Energy bounds for the spin-1 Heisenberg chain with period-doubling bonds

An infinite chain has spins Sₙ of length 1 (ħ = 1). A bond of type A adds Sₙ·Sₙ₊₁ to H, and one of type B adds −0.5 Sₙ·Sₙ₊₁. Each site adds 0.5 (Sᶻₙ)². The letters are those of the infinite word that A → AB, B → AA generates. Bound the ground-state energy per site, e.

Bounds are rounded outwards (lower ones down, upper ones up). Gaps come from the printed bounds.

The word begins ABAAABABABAAABAAABAAABAB. The letter counts transform by [[1, 2], [1, 0]], with leading eigenvalue 2, so A and B have frequencies 2/3 and 1/3. Counting longer words in the substituted ones gives theirs likewise. Share each term equally among the windows of three spins that hold it. H is the sum of the windows' operators, so e is at least the mean of their lowest levels.

bonds | frequency | operator | lowest level
AA | 1/3 | 0.5 S₁·S₂ + 0.5 S₂·S₃ + (1/6) (Sᶻ₁)² + (1/6) (Sᶻ₂)² + (1/6) (Sᶻ₃)² | −1.2678
AB | 1/3 | 0.5 S₁·S₂ − 0.25 S₂·S₃ + (1/6) (Sᶻ₁)² + (1/6) (Sᶻ₂)² + (1/6) (Sᶻ₃)² | −0.8994
BA | 1/3 | −0.25 S₁·S₂ + 0.5 S₂·S₃ + (1/6) (Sᶻ₁)² + (1/6) (Sᶻ₂)² + (1/6) (Sᶻ₃)² | −0.8994

So e ≥ −1.0222.

On four spins equal shares give −0.9840. Shares may depend on the word, if they still add up along the chain. These optimized and rounded ones do better:

bonds | frequency | operator | lowest level
AAA | 1/6 | 0.25 S₁·S₂ + 0.5 S₂·S₃ + 0.25 S₃·S₄ + 0.25 (Sᶻ₂)² + 0.25 (Sᶻ₃)² | −1.1964
AAB | 1/6 | 0.25 S₁·S₂ + 0.75 S₂·S₃ − 0.25 S₃·S₄ + 0.25 (Sᶻ₂)² + 0.5 (Sᶻ₃)² | −1.3665
ABA | 1/3 | 0 | 0
BAA | 1/6 | −0.25 S₁·S₂ + 0.75 S₂·S₃ + 0.25 S₃·S₄ + 0.5 (Sᶻ₂)² + 0.25 (Sᶻ₃)² | −1.3665
BAB | 1/6 | −0.25 S₁·S₂ + S₂·S₃ − 0.25 S₃·S₄ + 0.5 (Sᶻ₂)² + 0.5 (Sᶻ₃)² | −1.6461

So e ≥ −0.9293.

From above, cut the chain into blocks in symmetrized ground states, so that cut bonds average to zero. For example, open blocks have ground energies −1.414 for A, −0.281 for B, −3.485 for AAA, −2.573 for AAB, −2.972 for ABA and −1.827 for BAB. Optimized cuts give e ≤ −0.707 for blocks of up to 2 spins, −0.828 for 4, −0.839 for 6, −0.850 for 8 and −0.851 for 10. With up to six, the main blocks are ABAAA (38% of the spins), AAABA (37%) and AAA (17%). After 10 substitutions A and B become blocks of 1024 and 1024 spins that tile the chain with the frequencies of A and B. On them, matrix-product states of bond dimension 16 have energies of at most −893.93 and −893.93, so the mean energy over the mean length gives e ≤ −0.872.

In the optimized lower bounds below, each window may pass to the next any operator on their common spins, which can beat the shares printed above. A gap is the distance to −0.872, as a fraction of that bound's depth below the infinite-temperature energy of 1/3.

spins | words | equal shares | gap | optimized | gap | time
3 | 3 | −1.0222 | 12% | −0.961 | 7.4% | 0.2 s
4 | 5 | −0.9840 | 9.3% | −0.921 | 4.1% | 1 s
5 | 6 | −0.956 | 7.0% | −0.895 | 1.9% | 9 s

Hence −0.895 ≤ e ≤ −0.872. The lower bound comes from the optimized windows of five spins in this table, by a separate certificate that is not printed.